Bound states of a network with eight attractive vertices and four leads

The wires are AB, AC, CE, DF, EG, GH, HI, HJ of length 1; AD, BE, EF of length 2. Half-infinite leads start at C, G (two of them) and H. A continuous ψ has the energy ∫ψ′² + Σαψ(vertex)², with α = −2 at A, B, C, D, E, F, G and I; α = 0 at H and J. Count the levels λ = −κ² below the continuum, and bound them.

Bounds on λ and κ are rounded outwards (lower ones down, upper ones up), and for the supersolution κ coth κℓ is rounded down and κ/sinh κℓ up. Percentages and factors come from the printed bounds, and are rounded up.

For given vertex values, named after the vertices, the least energy is approached with ψ linear on the wires and nearly constant on the leads:

A²/2 − B²/2 − D²/2 + E² − F²/2 + 3H² − I² + J² − 2AB − 2AC − AD − BE − 2CE − 2DF − EF − 2EG − 2GH − 2HI − 2HJ
= −(I + H)² + (J − H)² + 3(H − G/3)² − (1/3)(G + 3E)² − (1/2)(B + 2A + E)² − (1/2)(D + A + 2F)² + (3/2)(F + 2A/3 − E/3)² + (7/3)(A − 3C/7 + 4E/7)² − (3/7)(C + E)² + 4E².

With five negative squares, there are exactly five negative levels.

Cutting every wire at its midpoint lowers all levels, and forcing ψ = 0 at a vertex's neighbours raises the lowest. Either way, each attractive vertex is left at the centre of a star, whose κ solves one equation.

vertex | cut star | pinned star
A | κ[2 tanh(κ/2) + tanh(κ)] = 2, κ ≤ 1.107 | unbound: Σ1/ℓ = 5/2 ≥ 2
B, D, F | κ[tanh(κ/2) + tanh(κ)] = 2, κ ≤ 1.362 | κ[coth(κ) + coth(2κ)] = 2, κ ≥ 0.742
C | κ[1 + 2 tanh(κ/2)] = 2, κ ≤ 1.028 | unbound: Σ1/ℓ = 2 ≥ 2
E | κ[2 tanh(κ/2) + 2 tanh(κ)] = 2, κ ≤ 0.888 | unbound: Σ1/ℓ = 3 ≥ 2
G | κ[2 + 2 tanh(κ/2)] = 2, κ ≤ 0.739 | unbound: Σ1/ℓ = 2 ≥ 2
I | κ[tanh(κ/2)] = 2, κ ≤ 2.4 | κ[coth(κ)] = 2, κ ≥ 1.91

So −5.76 ≤ λ₁ ≤ −3.64.

For given vertex values, the least energy plus κ²∫ψ² is a quadratic form. Its matrix Q has the diagonal α + κ×(leads) + Σκ coth κℓ and the off-diagonals −κ/sinh κℓ. At κ = 1.97, (κ coth κℓ, κ/sinh κℓ) is (2.048, 0.561) for ℓ = 1; (1.971, 0.077) for ℓ = 2. Rounded down and applied to (1, 1, 1, 1, 1, 1, 1, 2, 24, 1), Q gives

A: 4.067×1 − 0.561×(1 + 1) − 0.077×1 = 2.868
B: 2.019×1 − 0.561×1 − 0.077×1 = 1.381
C: 4.066×1 − 0.561×(1 + 1) = 2.944
D: 2.019×1 − 0.077×1 − 0.561×1 = 1.381
E: 6.038×1 − 0.077×(1 + 1) − 0.561×(1 + 1) = 4.762
F: 2.019×1 − 0.561×1 − 0.077×1 = 1.381
G: 6.036×1 − 0.561×(1 + 2) = 4.353
H: 8.114×2 − 0.561×(1 + 24 + 1) = 1.642
I: 0.048×24 − 0.561×2 = 0.03
J: 2.048×1 − 0.561×2 = 0.926

Such a positive vector with no negative row (a supersolution) makes Q positive semidefinite, so λ₁ ≥ −3.8809. In general Q has one negative pivot for each level below −κ². Take the pivots from A to J.

At κ = 1.962 they are 4.05, 1.93, 3.96, 2.00, 5.93, 1.85, 5.95, 8.03, 0.0017, 1.08, and at 1.961 the negative one is J's −0.098, so −3.8495 ≤ λ₁ ≤ −3.8455.
At κ = 1.285 they are 2.30, 0.540, 1.90, 0.768, 3.12, 0.0034, 2.09, 5.50, −0.610, 1.41, and at 1.284 the negative ones are F's −0.00096 and I's −0.61, so −1.6513 ≤ λ₂ ≤ −1.6486.
At κ = 1.096 they are 1.87, 0.131, 0.462, −0.00028, 8597, 0.078, 0.515, 3.89, −0.803, 1.23, and at 1.095 the negative ones are D's −0.038, G's −1.6 and I's −0.75, so −1.2013 ≤ λ₃ ≤ −1.1990.
At κ = 0.538 they are 0.869, −1.27, 0.542, −0.273, 1.00, 2.73, 0.236, −0.035, 25.1, 0.157, and at 0.537 the negative ones are B's −1.3, D's −0.27, H's −0.19 and J's −0.025, so −0.2895 ≤ λ₄ ≤ −0.2883.
At κ = 0.25 they are 0.582, −2.12, −0.056, −0.014, 293, 0.947, 0.300, 0.042, −24.1, 0.081, and at 0.249 the negative ones are B's −2.1, C's −0.058, D's −0.029, H's −0.044 and J's −0.0041, so −0.06250 ≤ λ₅ ≤ −0.06200.

Against those upper bounds, κ² of the deepest cut stars overstates the binding energies by at most 50%, 13%, 55%, a factor of 6.5 and a factor of 20, and the supersolution, with κ set just above the numerical ground state's, overstates the first by at most 0.93%.

With R the inverse of the zero-energy form's matrix, changing one α by −1/Rᵥᵥ makes that form singular, and a level passes through zero.

vertex | α | Rᵥᵥ | the count becomes
A | −2 | 1/4 | 6 for α < −6
B | −2 | −7/4 | 4 for α ≥ −10/7 ≈ −1.43
C | −2 | −25/12 | 4 for α ≥ −38/25 ≈ −1.52
D | −2 | 11/12 | 6 for α < −34/11 ≈ −3.09
E | −2 | 1/4 | 6 for α < −6
F | −2 | 11/12 | 6 for α < −34/11 ≈ −3.09
G | −2 | −3/4 | 4 for α ≥ −2/3
H | 0 | 1/4 | 6 for α < −4
I | −2 | −3/4 | 4 for α ≥ −2/3
J | 0 | 5/4 | 6 for α < −4/5